Temple and Lehmann bounds for the attractive Hellmann potential in the p wave

In the continuum in three dimensions, H = −½∇² + V(r) in atomic units, with V(r) = −(1 + 10e^(−2r))/r. Bound the lowest level E with ℓ = 1, using N-term polynomials in r times r² e^(−4r) or in r² times r² e^(−3r²) as reduced radial functions. Errors are relative to the binding energy.

Bounds are rounded outwards (lower ones down, upper ones up), and Temple's parameter ρ is rounded down. Errors and the gap come from the printed numbers.

Temple's bound, E ≥ ⟨H⟩ − σ²/(ρ − ⟨H⟩) with σ² = ⟨H²⟩ − ⟨H⟩², follows from (H − E)(H − ρ) ≥ 0. It needs a ρ above ⟨H⟩ and no higher than the rest of this sector's spectrum. Interval arithmetic shows V + 1/r² ≥ −0.238 − 0.1188/sinh²(1.5r) − 13.2647625 sech²(1.5r). That Pöschl–Teller potential, a constant plus ½[α²s(s − 1)/sinh²(αr) − α²b(b + 1) sech²(αr)] with α = 1.5, s = 0.88 and b = 2.97, adds ½[−α²(b − s − 2n)²] to that constant for n nodes. It therefore has its second level at −0.238 + ½[−(1.5·0.09)²] ≈ −0.247, so take ρ = −0.3. For reference, node counting gives −2.29797783 < E < −2.29797782. The tables give the N-term Ritz upper bound, that state's variance and Temple bound, and Lehmann's lower bound. Brackets give errors from the middle of the node count's interval.

For u = r² e^(−4r), Hu/u = 7/r − 8 − 10e^(−2r)/r. ⟨1/r⟩ = 2 and ⟨e^(−2r)/r⟩ = 0.8192, so ⟨H⟩ ≈ −2.19200. The square is 49/r² − 112/r + 64 − 140e^(−2r)/r² + 160e^(−2r)/r + 100e^(−4r)/r², so ⟨H²⟩ ≈ 261.333 − 224.000 + 64.000 − 382.293 + 131.072 + 158.025 ≈ 8.137 and σ² ≈ 3.332. Temple subtracts 3.332/1.892 ≈ 1.761.
With u normalized and ru added, the matrices of 1, H and H² are S ≈ [[1, 0.625], [0.625, 0.46875]], H ≈ [[−2.192, −1.2768], [−1.2768, −0.5134]] and G ≈ [[8.13669, 6.42564], [6.42564, 6.39486]]. From the unrounded entries, Ritz's equation is λ² − 0.705280λ − 6.46202 ≈ 0. Lehmann's bound, the best Temple bound in the span, is the root below ρ of det(G − ρH − λ(H − ρS)), here λ² − 2.97387λ − 21.1160 ≈ 0.
N | Ritz | its σ² | its Temple bound | Lehmann
1 | −2.19 (4.7%) | 3.33 | −3.96 (72%) | −3.96 (72%)
2 | −2.213 (3.7%) | 2.66 | −3.61 (57%) | −3.35 (46%)
3 | −2.2936 (0.19%) | 0.362 | −2.48 (7.9%) | −2.392 (4.1%)
4 | −2.2959 (0.090%) | 0.154 | −2.374 (3.3%) | −2.326 (1.2%)
6 | −2.297920 (0.0025%) | 0.00767 | −2.3018 (0.17%) | −2.29898 (0.044%)
8 | −2.2979757 (0.000092%) | 0.000406 | −2.29818 (0.0088%) | −2.298023 (0.0020%)
At N = 8 (40 ms), the Ritz state's innermost 1% of probability carries 79% of σ², and its outermost 1% carries 1%. The node count's ρ = −0.13 would take Lehmann's bound to −2.298016 (0.0017%).

For u = r² e^(−3r²), Hu/u = −1/r + 15 − 18r² − 10e^(−2r)/r. ⟨1/r⟩ = 4√6/(3√π) ≈ 1.842635, ⟨r²⟩ = 5/12 ≈ 0.4166667 and ⟨e^(−2r)/r⟩ ≈ 0.6698831, so ⟨H⟩ ≈ −1.04147. The square is 1/r² − 30/r + 225 + 36r − 540r² + 324r⁴ + 20e^(−2r)/r² − 300e^(−2r)/r + 360r e^(−2r) + 100e^(−4r)/r², so ⟨H²⟩ ≈ 4.000 − 55.279 + 225.000 + 22.112 − 225.000 + 78.750 + 34.180 − 200.965 + 61.449 + 82.696 ≈ 26.94 and σ² ≈ 25.86. Temple subtracts 25.86/0.7415 ≈ 34.88.
Adding r²u gives S ≈ [[1, 0.416667], [0.416667, 0.243056]], H ≈ [[−1.04147, −0.44614], [−0.44614, 0.209105]] and G ≈ [[26.9433, 6.10613], [6.10613, 6.4283]]. From the unrounded entries, Ritz's equation is λ² − 4.71966λ − 6.00216 ≈ 0. Lehmann's is λ² + 20.9245λ − 439.385 ≈ 0.
N | Ritz | its σ² | its Temple bound | Lehmann
1 | −1.04 (55%) | 25.86 | −36.0 (1470%) | −36.0 (1470%)
2 | −1.041 (55%) | 25.6 | −35.6 (1450%) | −33.9 (1380%)
3 | −1.7698 (23%) | 21.35 | −16.3 (609%) | −12.6 (448%)
4 | −1.78 (23%) | 22.36 | −16.9 (635%) | −12.5 (444%)
6 | −2.01 (13%) | 20.6 | −14.1 (514%) | −9.09 (296%)
8 | −2.11 (8.2%) | 18.9 | −12.6 (448%) | −7.66 (233%)
At N = 8 (1 s), the Ritz state's innermost 1% of probability carries 71% of σ², and its outermost 1% carries 1%.

With ρ = −0.3, the tables give at best −2.298023 ≤ E ≤ −2.2979757, a gap of 0.0021%.